First stop band for sound in a laminate of six layers

Longitudinal waves cross an infinite laminate of period 1, obeying −(p u′)′ = λ w u with λ = (2πν)². Its layers have thicknesses d = 0.1, 0.1, 0.2, 0.1, 0.45 and 0.05, moduli p = 20, 4, 4, 1, 10 and 5, and densities w = 2, 3, 2, 5, 5 and 3. Bound the frequencies ν₁ and ν₂ at the edges of the first gap.

Bounds are rounded outwards (lower ones down, upper ones up). Percentages come from the printed numbers, and those after “at least” are rounded down.

The edges are the two lowest antiperiodic eigenvalues λⱼ = 1/xⱼ, and by Hadamard's theorem the period's transfer matrix has (2 + tr T)/4 = Π(1 − λxⱼ). A layer with r = d/p, m = wd and φ² = λrm multiplies (u, pu′) by [[cos φ, r sin φ/φ], [−λm sin φ/φ, cos φ]]. The running product T is a power series with exact rational coefficients, shown here cut short and rounded:

through layer | r | m | T₁₁ | T₁₂ | T₂₁ | T₂₂
1 | 0.005 | 0.2 | 1 − 0.0005λ + 4.1667×10⁻⁸λ² | 0.005 − 8.3333×10⁻⁷λ | −0.2λ + 3.3333×10⁻⁵λ² | 1 − 0.0005λ + 4.1667×10⁻⁸λ²
2 | 0.025 | 0.3 | 1 − 0.00925λ + 1.1344×10⁻⁵λ² | 0.03 − 6.3333×10⁻⁵λ | −0.5λ + 0.0013083λ² | 1 − 0.00575λ + 6.3854×10⁻⁶λ²
3 | 0.05 | 0.4 | 1 − 0.04425λ + 0.00026926λ² | 0.08 − 0.0008175λ | −0.9λ + 0.011342λ² | 1 − 0.02775λ + 0.00014589λ²
4 | 0.1 | 0.5 | 1 − 0.15925λ + 0.0033638λ² | 0.18 − 0.0064258λ | −1.4λ + 0.060133λ² | 1 − 0.09275λ + 0.0016859λ²
5 | 0.045 | 2.25 | 1 − 0.272875λ + 0.015622λ² | 0.225 − 0.020471λ | −3.65λ + 0.52729λ² | 1 − 0.548375λ + 0.028101λ²
6 | 0.01 | 0.15 | 1 − 0.310125λ + 0.021109λ² | 0.235 − 0.026126λ | −3.8λ + 0.57100λ² | 1 − 0.582875λ + 0.031592λ²

The full, unrounded product has
(2 + tr T)/4 ≈ 1 − 0.22325 λ + 0.0131751 λ² − 0.000310039 λ³ + 3.91749×10⁻⁶ λ⁴ − 3.08447×10⁻⁸ λ⁵ + …

The xⱼ are the Green's operator's eigenvalues, all positive, and Newton's identities give its traces sₙ = Σ xⱼⁿ:
s₁ = Σr Σm/4 = 0.235×3.8/4 = 0.22325
s₂ ≈ 0.22325 s₁ − 0.0131751 × 2 ≈ 0.0234904
s₃ ≈ 0.22325 s₂ − 0.0131751 s₁ + 0.000310039 × 3 ≈ 0.00323301
s₄ ≈ 0.22325 s₃ − 0.0131751 s₂ + 0.000310039 s₁ − 3.91749×10⁻⁶ × 4 ≈ 0.000465827
s₅ ≈ 0.22325 s₄ − 0.0131751 s₃ + 0.000310039 s₂ − 3.91749×10⁻⁶ s₁ + 3.08447×10⁻⁸ × 5 ≈ 6.79632×10⁻⁵

Since x₁ ≤ s₁, ν₁ ≥ 0.336 (Lyapunov, Krein). The ratio sₙ/sₙ₋₁ bounds x₁ from below, being a weighted mean of the xⱼ. Likewise the roots of (s₃ − xs₂)(s₅ − xs₄) = (s₄ − xs₃)² are Ritz values, and bound x₁ and x₂ from below. From these s₂ to s₅, x² − 0.18457x + 0.0055721 ≈ 0, so x₁ ≥ 0.14654 and x₂ ≥ 0.0380. Each leaves less of s₅ for the other: x₁⁵ + x₂⁵ ≤ s₅, with x₂ ≤ x₁, gives x₁ ≤ 0.14668 and x₂ ≤ 0.0523. The exact traces confirm all four. Without rounding, in terms of ν = 1/(2π√x), and ending at other traces, against a true gap of about 0.35404 (uncertified, from the roots of 2 + tr T):

last trace | ν₁ | ν₂ | share of the gap proved
1 | ≥ 0.336 | ≥ 0.476 | none
2 | [0.406, 0.491] | ≥ 0.483 | none
3 | [0.413, 0.430] | ≥ 0.544 | 32.2%
4 | [0.4152, 0.4178] | [0.609, 1.130] | 54.0%
5 | [0.41556, 0.41575] | [0.699, 0.817] | 80.0%
6 | [0.415606, 0.415617] | [0.750, 0.778] | 94.4%
7 | [0.4156085, 0.4156092] | [0.7653, 0.7712] | 98.8%
8 | [0.4156087, 0.4156088] | [0.7687, 0.7700] | 99.7%
9 | [0.4156087, 0.4156088] | [0.76947, 0.76971] | 99.9%

Nine traces take 15 ms and forbid 0.4156088 < ν < 0.76947, a band 60% as wide as its central frequency. By their upper bounds, the two edges supply at least 65% and 19% of s₁, and 97% and 2.4% of s₃. The travel time is Σ√(rm) ≈ 0.0316 + 0.0866 + 0.141 + 0.224 + 0.318 + 0.0387, so Bragg's condition gives ν ≈ 0.595, inside the gap.